A one-dimensional mixture of two Bose gases and two Fermi gases with contact repulsion

Spinless particles fill an infinite line, with ħ = 1, total density 1 and pair potentials λc δ(x − x′). We bound the ground-state energy per particle, E, at λ = 0.02, 0.2, 0.5 and 10.

Species | Density | Mass | c with A | c with B | c with C | c with D
A (boson) | 0.1 | 1 | 2 | 1 | 1 | 1
B (boson) | 0.2 | 2 | 1 | 8 | 4 | 3
C (fermion) | 0.4 | 2 | 1 | 4 | – | 4
D (fermion) | 0.3 | 5 | 1 | 3 | 4 | –

Bounds on E and e(γ) are rounded outwards (lower ones down, upper ones up). Gaps come from the printed numbers.

A Lieb–Liniger gas of density n, inverse mass μ and coupling g has the energy density μn³e(γ)/2, with γ = g/(μn). Here e rises from γ at weak coupling to π²/3, and is enclosed from its integral equation, at the unrounded γ. The lowest state of any symmetry is bosonic, so this is a lower bound for any set of species that share μ and g. Split H into such pieces, where the μ's of those that hold a species add to at most its 1/mass, and the g's of those that hold a pair to at most its λc. The pieces' energies add to a lower bound. Like fermions never meet, so their coupling counts as ∞.

λ | Piece | n | μ | g | γ | e(γ) ≥ | Energy
0.02 | ABCD | 1 | 0.011 | 0.02 | 1.82 | 0.9853 | 0.00542
0.02 | BCD | 0.9 | 0.019 | 0.04 | 2.34 | 1.162 | 0.00805
0.02 | BC | 0.6 | 0.0063 | 0.02 | 5.29 | 1.815 | 0.00123
0.02 | CD | 0.7 | 0.0062 | 0.02 | 4.61 | 1.701 | 0.00181
0.02 | A | 0.1 | 0.989 | 0.02 | 0.202 | 0.1662 | 0.00008
0.02 | B | 0.2 | 0.4637 | 0.08 | 0.863 | 0.5699 | 0.00106
0.02 | C | 0.4 | 0.4575 | ∞ | ∞ | 3.289 | 0.04815
0.02 | D | 0.3 | 0.1638 | ∞ | ∞ | 3.289 | 0.00727
So E ≥ 0.0730.
0.2 | ABCD | 1 | 0.065 | 0.2 | 3.08 | 1.372 | 0.0446
0.2 | BCD | 0.9 | 0.11 | 0.4 | 4.04 | 1.592 | 0.0638
0.2 | BC | 0.6 | 0.059 | 0.2 | 5.65 | 1.869 | 0.0119
0.2 | CD | 0.7 | 0.025 | 0.2 | 11.4 | 2.402 | 0.0103
0.2 | A | 0.1 | 0.935 | 0.2 | 2.14 | 1.097 | 0.0005
0.2 | B | 0.2 | 0.266 | 0.8 | 15.0 | 2.573 | 0.0027
0.2 | C | 0.4 | 0.241 | ∞ | ∞ | 3.289 | 0.0254
So E ≥ 0.159.
0.5 | ABCD | 1 | 0.082 | 0.5 | 6.10 | 1.931 | 0.0792
0.5 | BCD | 0.9 | 0.116 | 1 | 9.58 | 2.280 | 0.0964
0.5 | BC | 0.6 | 0.15 | 0.5 | 5.56 | 1.855 | 0.0301
0.5 | CD | 0.7 | 0.0017 | 0.5 | 420 | 3.258 | 0.0009
0.5 | A | 0.1 | 0.918 | 0.5 | 5.45 | 1.839 | 0.0008
0.5 | B | 0.2 | 0.152 | 2 | 65.8 | 3.098 | 0.0019
0.5 | C | 0.4 | 0.1503 | ∞ | ∞ | 3.289 | 0.0158
0.5 | D | 0.3 | 0.0003 | ∞ | ∞ | 3.289 | 0.00001
So E ≥ 0.225.
10 | ABCD | 1 | 0.2 | 5.9 | 29.5 | 2.887 | 0.2887
10 | ABC | 0.7 | 0.3 | 4.1 | 19.5 | 2.712 | 0.1395
10 | A | 0.1 | 0.5 | 10 | 200 | 3.225 | 0.0008
So E ≥ 0.429. Unused coupling: AD 4.1, BB 70, BC 30, BD 24.1, CD 34.1.

From above, a group of species shares one Lieb–Liniger wavefunction, with μ averaged over its particles and g over its pairs. Groups that overlap are independent, and add the mean field λc n n′ for each two of their species. Separate domains divide the line; n is then the density inside one, and its energy is weighted by its share.

λ | Group | Domain (share) | n | μ | g | γ | e(γ) ≤ | Energy
0.02 | A | 1 (1) | 0.1 | 1 | 0.04 | 0.400 | 0.3030 | 0.00015
0.02 | B | 1 (1) | 0.2 | 0.5 | 0.16 | 1.60 | 0.9024 | 0.00180
0.02 | C | 1 (1) | 0.4 | 0.5 | ∞ | ∞ | 3.290 | 0.05264
0.02 | D | 1 (1) | 0.3 | 0.2 | ∞ | ∞ | 3.290 | 0.00888
Mean field adds 0.02140, so E ≤ 0.0849.
0.2 | A | 1 (1) | 0.1 | 1 | 0.4 | 4.00 | 1.585 | 0.0008
0.2 | B | 1 (1) | 0.2 | 0.5 | 1.6 | 16.0 | 2.609 | 0.0052
0.2 | C | 1 (1) | 0.4 | 0.5 | ∞ | ∞ | 3.290 | 0.0526
0.2 | D | 1 (1) | 0.3 | 0.2 | ∞ | ∞ | 3.290 | 0.0089
Mean field adds 0.2140, so E ≤ 0.282.
0.5 | A | 1 (0.52) | 5/26 | 1 | 1 | 5.20 | 1.802 | 0.0033
0.5 | C | 1 (0.52) | 10/13 | 0.5 | ∞ | ∞ | 3.290 | 0.1947
0.5 | B | 2 (0.2) | 1 | 0.5 | 4 | 8.00 | 2.147 | 0.1074
0.5 | D | 3 (0.28) | 15/14 | 0.2 | ∞ | ∞ | 3.290 | 0.1133
Mean field adds 0.0385, so E ≤ 0.458.
10 | A | 1 (0.12) | 5/6 | 1 | 20 | 24.0 | 2.807 | 0.0975
10 | B | 2 (0.21) | 20/21 | 0.5 | 80 | 168 | 3.213 | 0.1457
10 | C | 3 (0.43) | 40/43 | 0.5 | ∞ | ∞ | 3.290 | 0.2847
10 | D | 4 (0.24) | 1.25 | 0.2 | ∞ | ∞ | 3.290 | 0.1542
So E ≤ 0.683.

Method | λ = 0.02 | λ = 0.2 | λ = 0.5 | λ = 10
E ≥, pieces of one species (0.03 s per λ) | 0.0634 | 0.067 | 0.068 | 0.069
E ≥, pieces of up to two species (0.08 s) | 0.0698 | 0.127 | 0.171 | 0.225
E ≥, pieces of up to three species (0.1 s) | 0.0729 | 0.156 | 0.222 | 0.391
E ≥, pieces of up to four species (0.2 s) | 0.0730 | 0.159 | 0.225 | 0.429
E ≤, all independent | 0.0849 | 0.282 | 0.604 | 10.770
E ≤, one group | 0.7567 | 0.757 | 0.757 | 0.757
E ≤, all apart | 0.2872 | 0.445 | 0.526 | 0.683
E ≤, best grouping | 0.0849 | 0.282 | 0.458 | 0.683
best gap/upper bound | 14% | 44% | 51% | 37%